Ground state of 6 logarithmic charges on the real line beside 1 fixed charge

6 classical unit charges move on the real line, with the pair energy −ln|x − x′|. Each also has the energy U(x) = x²/2 − (1/2)x − ln|x|, from a displaced harmonic trap and a charge 1 fixed at 0. Find the lowest energy E₀, and how many charges lie on each side of 0.

Bounds, including the cost of any other n, are rounded outwards (lower ones down, upper ones up). Gaps come from the printed bounds.

With the order fixed, and the number n of charges left of 0, every term is convex, so the energy lies above its tangent plane and a stationary point is that sector's minimum. Following Stieltjes, let y = Π(x − x_i). The force on x_i from the other mobile charges is y″/(2y′), and must equal U′ = x − 1/2 − 1/x. So xy″ + (−2x² + x + 2)y′ vanishes at all 6 zeros of y, and is a multiple of y. The leading power fixes the factor as −12x + λ, with λ still free.

Moving −12xy to the left leaves a tridiagonal eigenvalue problem for λ:
1 ↦ 12x
x ↦ 10x² + x + 2
x² ↦ 8x³ + 2x² + 6x
x³ ↦ 6x⁴ + 3x³ + 12x²
x⁴ ↦ 4x⁵ + 4x⁴ + 20x³
x⁵ ↦ 2x⁶ + 5x⁵ + 30x⁴
x⁶ ↦ 6x⁶ + 42x⁵
The leading minors of λ minus this matrix, by the three-term recursion, are
λ
λ² − λ − 24
λ³ − 3λ² − 82λ + 48
λ⁴ − 6λ³ − 169λ² + 390λ + 2160
λ⁵ − 10λ⁴ − 265λ³ + 1426λ² + 10440λ − 14400
λ⁶ − 15λ⁵ − 335λ⁴ + 3471λ³ + 23590λ² − 113400λ − 187200
λ⁷ − 21λ⁶ − 329λ⁵ + 6321λ⁴ + 25024λ³ − 374724λ² − 383760λ + 2332800

The last has 7 real roots. Each gives a y with a different n, as isolating its zeros in interval arithmetic shows, so every sector is covered. Σx and E use the unrounded zeros.
λ | Σx | zeros | n | E, at least
−14.973 | 10.487 | 0.242, 0.706, 1.291, 1.954, 2.702, 3.592 | 0 | 2.2315
−8.583 | 7.291 | −1.683, 0.385, 0.998, 1.701, 2.484, 3.407 | 1 | −2.3042
−3.006 | 4.503 | −2.048, −1.029, 0.661, 1.431, 2.263, 3.224 | 2 | −4.262541
2.249 | 1.876 | −2.303, −1.369, −0.589, 1.096, 2.013, 3.027 | 3 | −4.0162
8.087 | −1.043 | −2.534, −1.651, −0.929, −0.341, 1.647, 2.764 | 4 | −1.5430
14.824 | −4.412 | −2.759, −1.913, −1.225, −0.652, −0.217, 2.355 | 5 | 3.4854
22.403 | −8.201 | −2.978, −2.16, −1.497, −0.936, −0.479, −0.152 | 6 | 11.5139
Each sector attains its E, so −4.262541 ≤ E₀ ≤ −4.262540, with n = 2. Any other n costs at least 0.24 more. For n = 2, y ≈ x⁶ − 4.503x⁵ − 1.487x⁴ + 24.25x³ − 14.49x² − 21.85x + 14.54.

Cluster bounds, for comparison. Averaging over all subsets of m charges, E is 30/(m(m − 1)) times the mean energy of a subset in the weaker field tU, with t = (m − 1)/5. The same equation gives a subset's minimum. The last column is the gap per pair, relative to the unit coupling.
m | t | best positions | minimum | factor | lower bound | gap
2 | 1/5 | −1.496, 2.269 | −0.90884 | 15 | −13.633 | 62%
3 | 2/5 | −1.623, 1.024, 2.815 | −1.785401 | 5 | −8.928 | 31%
4 | 3/5 | −2.08, −0.771, 1.357, 2.81 | −2.57925 | 5/2 | −6.449 | 15%
5 | 4/5 | −2.062, −0.924, 0.902, 1.916, 3.058 | −3.59934 | 3/2 | −5.400 | 7.6%